The mixture A₂₀B₁₀ in a three-dimensional trap, with Gaussian forces

20 bosons A of mass 1 and ten bosons B of mass 4 move in ℝ³, each with p²/2m + ½mx² (ħ = ω = 1). A pair at distance r has V = 0.1 exp(−r²) for AA, V = 0.4 exp(−r²) for AB and V = 0.2 exp(−r²) for BB. E is the ground-state energy.

Bounds, including those on the pairs' levels, are rounded outwards (lower ones down, upper ones up). The gap and its percentage come from the printed numbers.

The total mass is 20 + 40 = 60. Post's identity makes H − 3/2 a sum of pair terms ½wp² + ½kr² + V, with k = mm′/60 and w = (m + m′)²/(60mm′). Bazley's projection certifies their levels.
pair | number | k | w | √(wk) | first order | level ≥
AA | 190 | 1/60 | 1/15 | 0.03333 | 0.0500 + 0.0192 | 0.0647
AB | 200 | 1/15 | 5/48 | 0.08333 | 0.1250 + 0.1185 | 0.2031
BB | 45 | 4/15 | 1/15 | 0.1333 | 0.2000 + 0.1089 | 0.3002
So E ≥ 1.5 + 190 × 0.0647 + 200 × 0.2031 + 45 × 0.3002 = 67.9220.

The internal kinetic energy of A₂₀ and B₁₀ can be reshared, since any normalized mix of pᵢ − P/N, pⱼ − P′/N′ and two species' relative momentum is conjugate to r, with P and P′ their total momenta. A share s from N bosons of total mass M gives like pairs w = 4s/M, and n unlike pairs √w = Σ√(s(N − 1)²/Mn) + √((M + M′)²/60MM′n). A gives 0.4 (was 1/3) to AA and 0.6 (was 2/3) to AB; B gives 0.29 (was 1/3) to AB and 0.71 (was 2/3) to BB (0.28 s to optimize).
pair | w, rounded down | √(wk) | first order | level ≥
AA | 0.4 × 1/5 ≥ 0.080000 | 0.03651 | 0.0548 + 0.0175 | 0.0685
AB | [√(0.6 × 361/4000) + √(0.29 × 81/8000) + √(3/8000)]² ≥ 0.093791 | 0.07907 | 0.1186 + 0.1238 | 0.1986
BB | 0.71 × 1/10 ≥ 0.071000 | 0.1376 | 0.2064 + 0.1071 | 0.3051
Now E ≥ 1.5 + 190 × 0.0685 + 200 × 0.1986 + 45 × 0.3051 = 67.9645.

From above take exp(−½Σar²), with a = 0.015 for AA, 0.032 for AB and 0.21 for BB. A pair has ⟨r²⟩ = (3/2)R and ⟨exp(−r²)⟩ = (1 + R)^(−3/2), where R is its resistance in a network of conductances a. Modes within A have stiffness 20 × 0.015 + 10 × 0.032 = 0.62 and within B have stiffness 20 × 0.032 + 10 × 0.21 = 2.74. Energies are rounded up.
pair | R | (3/4)a(1/m + 1/m′) | (3/4)kR | ⟨V⟩ | all such pairs
AA | 2/0.62 ≈ 3.226 | 0.02250 | 0.04033 | 0.01152 | 14.12650
AB | (19/20)/0.62 + (9/10)/2.74 + 1/6.400 ≈ 2.017 | 0.03000 | 0.10085 | 0.07634 | 41.43800
BB | 2/2.74 ≈ 0.72993 | 0.07875 | 0.14599 | 0.08790 | 14.06880
With the centre of mass, E ≤ 71.1333.

So 67.9645 ≤ E ≤ 71.1333. The gap 3.1688 is 15% of the trial state's Σ|⟨V⟩| = 21.4, and resharing gained little. Gaussians of the unrounded widths overshoot the reshared levels by totals of 0.3705 for AA, 2.6931 for AB and 0.0784 for BB, leaving 0.0268 for the trial state's extra kinetic energy and rounding.

Changing only AB gives:
V for AB | A's share to AB | Post | reshared | upper
−0.4 exp(−r²) | 0.941 | 19.222 | 24.696 | 27.057
0.2 exp(−r²) | 0.64 | 61.862 | 61.893 | 62.867
0.8 exp(−r²) | 0.64 | 74.822 | 74.824 | 84.518